Size consistency of a 2-RDM bound: 4 electrons in 4 orbitals of triplet meta-xylylene with its C5–C6–C7–H14 dihedral at 30°, far from the out-of-plane π electrons of the molecule B=NO with its O–H5 bond stretched to 2.00 Å

A. Triplet meta-xylylene (C₈H₈, SMILES [CH2]c1cccc([CH2])c1, with its heavy atoms numbered from the left), turned about its C6–C7 bond so that the dihedral C5–C6–C7–H14 is 30° (from 180°). Bond lengths in Å: C5–C6 1.43; C6–C8 1.41. We keep 4 electrons in 4 localized ROHF/6-31G orbitals of the triplet, and freeze the other 52. Filled in the mean field: 1 = π(C5–C6–C8). Half filled: 2 = p(C7), 3 = p(C1). Empty: 4 = π*(C5–C6–C8).

B. The molecule BH₂NO (SMILES B=NO), with its O–H5 bond stretched from 0.97 to 2.00 Å. Bond lengths in Å: B–N 1.24. We keep 4 electrons in 3 localized RHF/cc-pVDZ orbitals, and freeze the other 18. Filled in the mean field: 5 = p(O), 6 = π(B–N). Empty: 7 = π*(B–N).

H = Σ h_pq E_pq + ½ Σ (pq|rs)(E_pq E_rs − δ_qr E_ps), where E_pq = a_p†a_q + b_p†b_q, and a and b annihilate up and down electrons. Our bounds are for this finite model, defined by these rounded integrals, with h_pq = h_qp, (pq|rs) = (qp|rs) = (rs|pq) and all others zero. All energies are in millihartree.
h11 = −1226, h22 = −984, h33 = −782, h44 = −822, h55 = −1929, h66 = −1607, h77 = −1034, h12 = −48, h13 = 19, h14 = 104, h23 = −14, h24 = 17, h34 = 6, h56 = −120, h57 = −59, h67 = 249
(11|11) = 377, (11|22) = 283, (11|33) = 177, (11|44) = 396, (22|22) = 454, (22|33) = 135, (22|44) = 297, (33|33) = 424, (33|44) = 180, (44|44) = 438, (55|55) = 787, (55|66) = 301, (55|77) = 260, (66|66) = 550, (66|77) = 461, (77|77) = 463
(12|12) = 39, (13|13) = 13, (14|14) = 89, (23|23) = 5, (24|24) = 38, (34|34) = 13, (56|56) = 4, (57|57) = 17, (67|67) = 122
(11|12) = −6, (11|13) = −3, (11|14) = −71, (11|23) = 3, (11|24) = −8, (11|34) = −3, (22|12) = 76, (22|13) = 1, (22|14) = −21, (22|23) = 7, (22|24) = 76, (22|34) = 1, (33|12) = −22, (33|13) = −16, (33|14) = 13, (33|23) = 8, (33|24) = −21, (33|34) = −18, (44|12) = −4, (44|13) = −4, (44|14) = −86, (44|23) = 4, (44|24) = −7, (44|34) = −3, (55|56) = 16, (55|57) = 82, (55|67) = −71, (66|56) = 4, (66|57) = −19, (66|67) = −106, (77|56) = −5, (77|57) = −25, (77|67) = −21
(12|13) = 1, (12|14) = −13, (12|23) = 3, (12|24) = 35, (12|34) = 1, (13|14) = −1, (13|23) = −7, (13|24) = 1, (13|34) = 12, (14|23) = −1, (14|24) = −11, (14|34) = −1, (23|24) = 2, (23|34) = −7, (24|34) = 1, (56|57) = 2, (56|67) = −15, (57|67) = −9

A and B are so far apart that they don't interact, but we treat them as one system, with one electron removed, so N = 7. Does the error of a lower bound add over the two, and how cheaply can we bound the energy E of the lowest doublet to within 0.2, using no density matrix that covers a whole molecule? The variational 2-RDM (two-electron reduced density matrix) lower bound, or bootstrap, is a semidefinite program. Its unknowns are the one- and two-body moments (expectation values), and it minimizes ⟨H⟩ under conditions that the true state meets. The moments that it finds, the minimizer, need not be those of any state. They can be taken real, and averaged over spin rotations, the changes of orbitals' signs that leave H unchanged and a common phase of A's orbitals. For an open shell, averaging over rotations makes the program smaller but the bound weaker. We start with the sum rules ⟨N⟩ = 7, ⟨E_pq N⟩ = 7⟨E_pq⟩ and ⟨S²⟩ = ¾, and with ⟨O†O⟩ ≥ 0 for every O that removes two electrons (the P condition), adds two (Q) or moves one (G). At each step we try further conditions, going on to larger ones, up to a limit, if none gains much. We shortlist them by their results, and from that list keep the cheapest that meets the target, or else the cheapest that gains at least two thirds as much as the best.

For orbital 1, say, n1 = E11, m1 = 2 − n1, q1 = n1 − 1, S1 is its spin, and z1, s1 and d1 project on zero, single and double occupation. A configuration lists the number of electrons in each orbital. The upper bound comes from a trial state, here the lowest doublet eigenvector, at −7143.028. Its main configurations, with their weights rounded down, are 2010220 69.1%, 1110220 18.4%, 2100220 8.1%, 2010202 1.5%, 1011220 0.47%, 0012220 0.46%. Numbers are computed in floating point unless they are called proved. Proved bounds are rounded outwards. Unproved energies and gains can be off by 1 in their last digit, as we round them so that they add up. Working uses the printed numbers, an expectation value given without working uses the unrounded moments, and a 0 may be a small number rounded.

The best way to share the electrons is A with 3 electrons and spin ½, at −2585.251, and B with 4 electrons and spin 0, at −4557.777. On each alone, P, Q and G leave gaps of 1.638 and 0.000, which add up to 1.638. H has no terms that link A and B, so equally good minimizers can differ in the moments that do, and a difference or violation there may cost no energy.

Step 1. P, Q and G give −7149.456, which leaves a gap of 6.428. We show a few of the moments, rounded, in units of 10⁻⁴. We mostly pick ones that differ a lot from the trial state's, or that a test below depends on.
moment | meaning | trial state | minimizer
m6 | holes in π(B–N) of B | 453 | 1039
m1n4 | holes in π(C5–C6–C8) of A times electrons in π*(C5–C6–C8) of A | 371 | 629
m5n7 | holes in p(O) of B times electrons in π*(B–N) of B | 31 | 323
m6n7 | holes in π(B–N) of B times electrons in π*(B–N) of B | 893 | 1099
S1·S3 | spin correlation of π(C5–C6–C8) of A and p(C1) of A | 85 | 336
S2·S3 | spin correlation of p(C7) of A and p(C1) of A | −74 | −485
E65 | an electron from p(O) of B to π(B–N) of B | 81 | 452
Against the trial state, the minimizer changes the terms of H that move no electrons by +6.14. Among the others, it saves most on moving an electron from p(O) of B to π(B–N) of B (−7.34), then a pair from π(C5–C6–C8) of A to π*(C5–C6–C8) of A (−4.07).

From the trial state to the minimizer, A's mean number of electrons goes 3.0000 → 3.0833, its variance 0.0000 → 0.0148 and its squared spin 0.7500 → 0.7494. A's energy changes by −34.7435, and B's by +28.3152.

At each step we separately build a bound on each molecule's own energy, and may reserve a numbered test for one of them, even if other kinds of test promise more. To find the other numbered tests, we scan thousands of simple inequalities at the minimizer, and pick a few that it breaks, favouring short ones with a large estimated gain.

(1) An odd number of electrons in π(B–N) of B and π*(B–N) of B leaves a net spin. With Y = 2 m5 + m6 − n7 − 1 and T = S6 + S7, Y + 2Tz is odd, so its square is at least 1, and averaging over rotations gives 3Y² + 4T² ≥ 3.
⟨Y²⟩ = ⟨1 − m6 + 3 n7 + 8 z5 + 2 z6 + 2 d7 + 4 m5m6 − 4 m5n7 − 2 m6n7⟩ = 10000 − 1039 + 3(591) + 8(12) + 2(241) + 2(258) + 4(11) − 4(323) − 2(1099) = 8382
⟨T²⟩ = ⟨¾ s6 + ¾ s7 + 2 S6·S7⟩ = ¾(556) + ¾(74) + 2(−7) = 458.5
⟨3Y² + 4T² − 3⟩ = 3(8382) + 4(458.5) − 30000 = −3020, which is impossible. The trial state gives 0.

(2) W = 5 S1·S2 − 3 S1·S3 vanishes unless π(C5–C6–C8) of A has an unpaired electron. If only orbital 2 has one too, W ≥ −15/4, and if only 3 has, W ≥ −¾. If both have, W is ½ in the quartet and −4 or 3 in the doublets. So W ≥ −4 s1.
⟨4 s1 + 5 S1·S2 − 3 S1·S3⟩ = 4(1824) + 5(−1358) − 3(336) = −502, which is impossible. The trial state gives 453.

(3) Let F be the part of H on molecule A.
Diagonalizing it for each number of electrons and spin that can occur there, and rounding down to eighths, shows that F is at least: (0, 0) 0, (1, ½) −1261, (2, 0) −2117.25, (2, 1) −1975.875, (3, ½) −2585.375, (3, 3/2) −2459.75, (4, 0) −2845.875, (4, 1) −2859.875, (4, 2) −2543, (5, ½) −2762.625, (5, 3/2) −2543.875, (6, 0) −2494.625, (6, 1) −2248.625, (7, ½) −1710.625, (8, 0) −457.
With X = n1 + n2 + n3 + n4 − 3, it follows that F ≥ L = −2585.875 − 274 X. This is a subsystem constraint.
As plain numbers, the minimizer has ⟨F⟩ = −2619.99 and ⟨X⟩ = 0.0833, so ⟨F − L⟩ = −2619.99 + 2585.875 + 274(0.0833) ≈ −11.29, which is impossible. The trial state gives 0.62.

Erdahl's T1 condition is ⟨O†O + OO†⟩ ≥ 0 for any sum O of products of three annihilators. The three-body terms cancel. T2 is like T1, but for products of a creator followed by two annihilators. T2′ extends T2 by letting each of its two squares add its own single annihilators, on any of the same orbitals, to O. Braces limit O to some orbitals. Three sets in braces give the orbitals for each of O's three factors. Doublet or quartet limits O to that spin. We can ask that a few orbitals have a positive reduced density matrix, with only the electron numbers and spins that the other orbitals can complete. Its higher moments are new unknowns, shared with any other condition on those orbitals. The Brillouin conditions are ⟨[H, E_pq]⟩ = 0, which holds in any eigenstate.
A condition's cost is its number of Lagrange multipliers: one for an equation or inequality, and r(r + 1)/2 for each spin block with r rows, which makes 3724 for P, Q and G. Its least eigenvalue is that of its matrix at the current minimizer, in the moments' units, with a row for each distinct product of operators. Its gain is the rise in the bound when we add it and solve again. A density matrix has a row for each allowed state. Higher moments are chosen to make the least eigenvalue as large as possible, even where kept conditions share them.
We usually include T1 or T2 on one whole molecule, drawn at random. To search for good orbitals for another condition, we estimate the gains of many choices, solve with up to three of the most promising, and list the best. Other candidates may just take the orbitals of a numbered test. In all we solve with 18 conditions, and list 11.
condition | cost | least eigenvalue | gain
(3) alone | 1 | – | 5.771
Brillouin conditions | 21 | – | 0.000
T2 on {1,3}†{2}{1,4} | 46 | −25 | 0.105
T2′ on {1}†{2}{1,4} | 58 | −19 | 0.055
density matrix of {1,2,4} | 105 | −9.2 | 5.296
(1) for every choice of orbitals | 105 | – | 3.115
density matrix of {1,2,3} | 105 | −7.3 | 0.868
quartet T2 on {1,2,3}†{1,3,4}{2,3,4} | 171 | −111 | 1.169
(2) for every choice of orbitals | 210 | – | 0.112
T1 on {1,2,4,6} | 220 | −132 | 4.312
T1 on {1,2,3,4} | 220 | −175 | 5.072
Nothing comes from the Brillouin conditions, since P, Q and G are the same in any orbitals, so that no rotation of the minimizer can lower its energy. We keep (3) alone, and the gap falls to 0.657.

Step 2.
moment | meaning | trial state | minimizer
q3 | excess electrons in p(C1) of A | −859 | −1283
s3 | p(C1) of A singly occupied | 9140 | 8714
m5n7 | holes in p(O) of B times electrons in π*(B–N) of B | 31 | 34
m6n7 | holes in π(B–N) of B times electrons in π*(B–N) of B | 893 | 896
E41² | a pair from π(C5–C6–C8) of A to π*(C5–C6–C8) of A | −1338 | −1756

A's mean number of electrons goes 3.0000 → 3.0009, its variance 0.0000 → 0.0000 and its squared spin 0.7500 → 0.7456. A's energy changes by −0.879, and B's by +0.222.

(4) An odd number of electrons in p(O) of B and π*(B–N) of B leaves a net spin. With Y = m5 + 2 m6 − n7 − 1 and T = S5 + S7, Y + 2Tz is odd, so 3Y² + 4T² ≥ 3.
⟨Y²⟩ = ⟨1 − m5 + 3 n7 + 2 z5 + 8 z6 + 2 d7 + 4 m5m6 − 2 m5n7 − 4 m6n7⟩ = 10000 − 18 + 3(469) + 2(2) + 8(214) + 2(228) + 4(12) − 2(34) − 4(896) = 9957
⟨T²⟩ = ⟨¾ s5 + ¾ s7 + 2 S5·S7⟩ = ¾(14) + ¾(13) + 2(0) = 20.25
⟨3Y² + 4T² − 3⟩ = 3(9957) + 4(20.25) − 30000 = −48, which is impossible. The trial state gives 0.

We solve with 33 conditions, and list 12. From a long list like this one we also drop some at random, but never the best of all.
condition | cost | least eigenvalue | gain
T1 on {6}{7}{5,6} | 7 | −2.1 | 0.032
T2 on {1,2} | 39 | −7.2 | 0.000
(4) for every choice of orbitals | 105 | – | 0.029
quartet T2 on {1,2,4}†{1,3,4}{2,3,4} | 171 | −38 | 0.000
T1 on {3,5,6,7} | 220 | −10 | 0.033
T2′ on {2,4}†{2,4}{1,2,4} | 274 | −27 | 0.000
quartet T2 on {1,2,3,4}†{1,3,4,6}{2,3,4,6} | 820 | −53 | 0.000
T1 on {1,3,5,6,7} | 875 | −11 | 0.033
T2 on {1,2,3,4} | 2380 | −106 | 0.008
T2′ on {1,2,3,4}†{1,2,4}{1,2,3,4} | 2646 | −138 | 0.173
T1 on {1,2,4,5,6,7} | 2695 | −31 | 0.033
T1 on {1,2,7}{2,4,6}{1,3,4,5,6,7} | 2836 | −44 | 0.032
We keep T2′ on {1,2,3,4}†{1,2,4}{1,2,3,4}, and the gap falls to 0.484.

Step 3.
moment | meaning | trial state | minimizer
m1m6 | holes in π(C5–C6–C8) of A times holes in π(B–N) of B | 99 | 376
m1n7 | holes in π(C5–C6–C8) of A times electrons in π*(B–N) of B | 103 | 395
m5n7 | holes in p(O) of B times electrons in π*(B–N) of B | 31 | 58
m6n7 | holes in π(B–N) of B times electrons in π*(B–N) of B | 893 | 896
E65 | an electron from p(O) of B to π(B–N) of B | 81 | 103

A's mean number of electrons goes 3.0000 → 3.0058, its variance 0.0000 → 0.0004 and its squared spin 0.7500 → 0.7519. A's energy changes by −2.2108, and B's by +1.7265.

(5) X = m5 + m6 − n7, or 4 less the electrons in molecule B, takes integer values, so X² ≥ X.
⟨X⟩ = ⟨m5 + m6 − n7⟩ = 41 + 487 − 470 = 58
⟨X²⟩ = ⟨m5 + m6 + n7 + 2 z5 + 2 z6 + 2 d7 + 2 m5m6 − 2 m5n7 − 2 m6n7⟩ = 41 + 487 + 470 + 2(4) + 2(214) + 2(228) + 2(11) − 2(58) − 2(896) = 4
⟨½X(X − 1)⟩ = ½(4) − ½(58) = −27, which is impossible. The trial state gives 0.

We solve with 8 conditions, and list 6.
condition | cost | least eigenvalue | gain
(5) alone | 1 | – | 0.441
T1 on {3,5,6,7} | 220 | −10 | 0.454
T2′ on {5,6,7} | 606 | −8.8 | 0.271
quartet T2 on {1,5,6,7}†{1,4,5,6,7}{2,4,5,6,7} | 1830 | −0.67 | 0.010
T2 on {1,2,3,4} | 2380 | −19 | 0.008
T1 on {1,2,3,5,6,7} | 2695 | −10 | 0.457
The last addition has raised the gain of T1 on {3,5,6,7} from 0.033 to 0.454. We keep (5) alone, and the gap falls to 0.043.

In place of our additions, the density matrices of {1,2,3,4} and {5,6,7} would treat each molecule exactly, cost 1048 and leave 0.000. Since H conserves A's number of electrons, we could also fix it with further sum rules, and take the least of the bounds for all possible numbers. For those nearest the trial state's, P, Q and G alone then give −6388.900 for 2, −7144.824 for 3 and −7028.851 for 4.

Our three additions cost 2648, and meet the target. Leaving out each addition in turn would lose 0.000, 0.582 and 0.441. So (3), the costliest that the target can spare, could now be dropped, which would save 1 and leave a gap of 0.043. For comparison, P, Q and G would leave 0.581 with all of T1 at a cost of 6958, or 0.138 with all of T2′ at a cost of 74781.

For the member of the multiplet with Sz = S, which S₊ annihilates, instead of the average over rotations, P, Q and G alone would cost 10675 and leave an energy gap of 4.549.

For the conditions that we kept, the Lagrange multipliers write H as a constant plus terms with nonnegative expectation values (a sum-of-squares certificate, too long to print). Rounding them and the trial state, checking in exact arithmetic and rounding the result outwards proves −7143.072 ≤ E ≤ −7143.028.
Evaluating the certificate in the trial state shows where the remaining gap is, rounded so as to add up: 0.007 in P, 0.016 in Q, 0.004 in G and 0.016 in T2′ on {1,2,3,4}†{1,2,4}{1,2,3,4}. The other conditions have under 0.001 each.